Ground-state bootstrap of coupled anharmonic modes

On the whole of ℝ³, with ħ = 1, H = ½(p_x² + p_y² + p_z²) + V and
  V = 2x² + 0.25x⁴ + 0.5y² + z² + z⁴ + 2xyz + 0.1y²z².
Bound the ground energy E₀ on both sides.

Bounds, including derived ones, are rounded outwards (lower ones down, upper ones up). Widths and growth factors come from the printed numbers, and keep two significant digits.

The ground state is invariant under (y, z) → (−y, −z) and (x, z) → (−x, −z). The partial derivatives of V are
  V_x = x³ + 2yz + 4x
  V_y = 0.2yz² + 2xz + y
  V_z = 0.2y²z + 4z³ + 2xy + 2z
Stationarity, ⟨[H, O]⟩ = 0, gives
  O = xp_x: ⟨p_x²⟩ = ⟨x⁴⟩ + 2⟨xyz⟩ + 4⟨x²⟩
  O = yp_y: ⟨p_y²⟩ = 0.2⟨y²z²⟩ + 2⟨xyz⟩ + ⟨y²⟩
  O = zp_z: ⟨p_z²⟩ = 0.2⟨y²z²⟩ + 4⟨z⁴⟩ + 2⟨xyz⟩ + 2⟨z²⟩
So E₀ = ⟨ε⟩, with ε = 0.75x⁴ + 0.3y²z² + 3z⁴ + 5xyz + 4x² + y² + 2z².

Every state has ⟨O†O⟩ ≥ 0, and the ground state also has ⟨O†[H, O]⟩ ≥ 0, as O cannot lower its energy. For O = ∂_x + W, with a polynomial W, these are ⟨P⟩ ≥ 0 and ⟨N⟩ ≥ 0, where
  P = xV_x + W² − W_x, N = ½V_xx − 2WV_x + 0.5|∇W|², and likewise in the other variables.

From below:
  O = ∂_x + 1.9x + 0.44yz: P₁ = x⁴ + 0.1936y²z² + 3.672xyz + 7.61x² − 1.9
  O = ∂_y + 0.98y + 1.1xz: P₂ = 1.21x²z² + 0.2y²z² + 4.156xyz + 1.9604y² − 0.98
  O = ∂_z + 1.7z: P₃ = 0.2y²z² + 4z⁴ + 2xyz + 4.89z² − 1.7
  ε − 0.5P₁ − 0.5P₂ − 0.5P₃ = 0.25x⁴ − 0.605x²z² + 0.0032y²z² + z⁴ + 0.086xyz + 0.195x² + 0.0198y² − 0.445z² + 2.29
This equals 2.234 + 0.0032y²z² + Σ vᵀGv, where the positive pivots of G's Gaussian elimination show that it is a sum of squares:
  v = (z², x², 1), G = [1, −0.4525, −0.2225; −0.4525, 0.25, 0.0975; −0.2225, 0.0975, 0.056], pivots ≈ 1.0, 0.045, 0.0063
  v = (xz, y), G = [0.3, 0.043; 0.043, 0.0198], pivots ≈ 0.30, 0.014
Hence E₀ ≥ 2.234.

From above:
  O = ∂_x + 2.7x: N₄ = −5.4x⁴ − 10.8xyz − 20.1x² + 5.645
  O = ∂_y + 1.1y: N₅ = −0.44y²z² − 4.4xyz − 2.2y² + 0.1z² + 1.105
  O = ∂_z + 3.5z: N₆ = −1.4y²z² − 28z⁴ − 14xyz + 0.1y² − 8z² + 7.125
  −ε − 0.3N₄ − 0.9N₅ − 0.2N₆ = 0.87x⁴ + 0.376y²z² + 2.6z⁴ + 5xyz + 2.03x² + 0.96y² − 0.49z² − 4.113
This equals −4.2 + Σ vᵀGv:
  v = (z², x², 1), G = [2.6, −1.495, −0.245; −1.495, 0.87, 0.135; −0.245, 0.135, 0.087], pivots ≈ 2.6, 0.010, 0.061
  v = (yz, x), G = [0.376, 0.81; 0.81, 1.76], pivots ≈ 0.38, 0.015
  v = (xz, y), G = [2.99, 1.69; 1.69, 0.96], pivots ≈ 3.0, 0.0048
Hence E₀ ≤ 4.2.

Give weight 1 to x, y and z and weight 2 to each momentum. Both conditions, for all O up to a total weight, and stationarity, for products of two such O, form a semidefinite program in the moments. Its least and greatest ⟨H⟩ bound E₀, and its duals are checked exactly. The width between the bounds is relative to the zero-point energy, E₀ − min V ≈ 2.46.

constraints | free moments | lower | upper | width | seconds
⟨V⟩ with position moments only | 10 | −0.0001 | none | — | 0.2
weight 2, without ⟨O†[H, O]⟩ ≥ 0 | 10 | 2.27 | none | — | 0.2
weight 2 (13 operators) | 13 | 2.27 | 3.19 | 0.37 | 0.3
weight 3 (32 operators) | 35 | 2.45866 | 2.475 | 0.0066 | 0.6
weight 4 (71 operators) | 71 | 2.4596112 | 2.45973 | 4.8×10⁻⁵ | 3
weight 5 (140 operators) | 142 | 2.45961408 | 2.45961416 | 3.3×10⁻⁸ | 32

Trial states give E₀ ≤ 2.481 (Hartree product) and E₀ ≤ 2.45961409 (24 oscillator states a variable). The bootstrap's upper bound passes the first at weight 3.

With constraints left out at weight 4, each bound's distance from the opposite end of the best interval, [2.45961408, 2.45961409], grows by the factor in brackets:

restriction | lower | upper
momenta appear in no product | 2.4555 (×1400) | 2.87 (×3500)
no O above weight 2 mixes variables | 2.45924 (×130) | 2.552 (×800)
⟨O†[H, O]⟩ ≥ 0 only to weight 3, stationarity kept | 2.45868 (×320) | 2.472 (×110)
⟨O†O⟩ only to weight 3 | 2.45889 (×250) | 2.4619 (×20)
no O of weight 4 acts on y | 2.459581 (×11) | 2.46050 (×7.6)

The same constraints bound other means. The further columns are uncertified.

mean of | certified at weight 4 | a loose optimum at weight 2, without ⟨O†[H, O]⟩ ≥ 0 | Hartree product state
x² | [0.23765, 0.23767] | 0.2735 | 0.23
y² | [0.51445, 0.51449] | 0.60 | 0.49
z² | [0.23695, 0.23715] | 0.30 | 0.23
x²y² | [0.12781, 0.12787] | not fixed | 0.11
y²z² | [0.12510, 0.12521] | 0.40 | 0.11
x²z² | [0.05809, 0.05815] | 0.081 | 0.054
x⁴ | [0.16567, 0.16571] | 0.07482 | 0.16
p_x² | [1.07120, 1.07123] | 0.99 | 1.08

The loose optimum has ⟨x⁴⟩/⟨x²⟩² = 1.00, as if |x| took a single value, while the true ratio is in [2.932, 2.935]. The covariance of x² and y² is in [0.005531, 0.005611], so they are correlated. The variance of z is at least 0.236, so the dipole sum rule makes its polarizability at least 4 × 0.236² ≥ 0.222.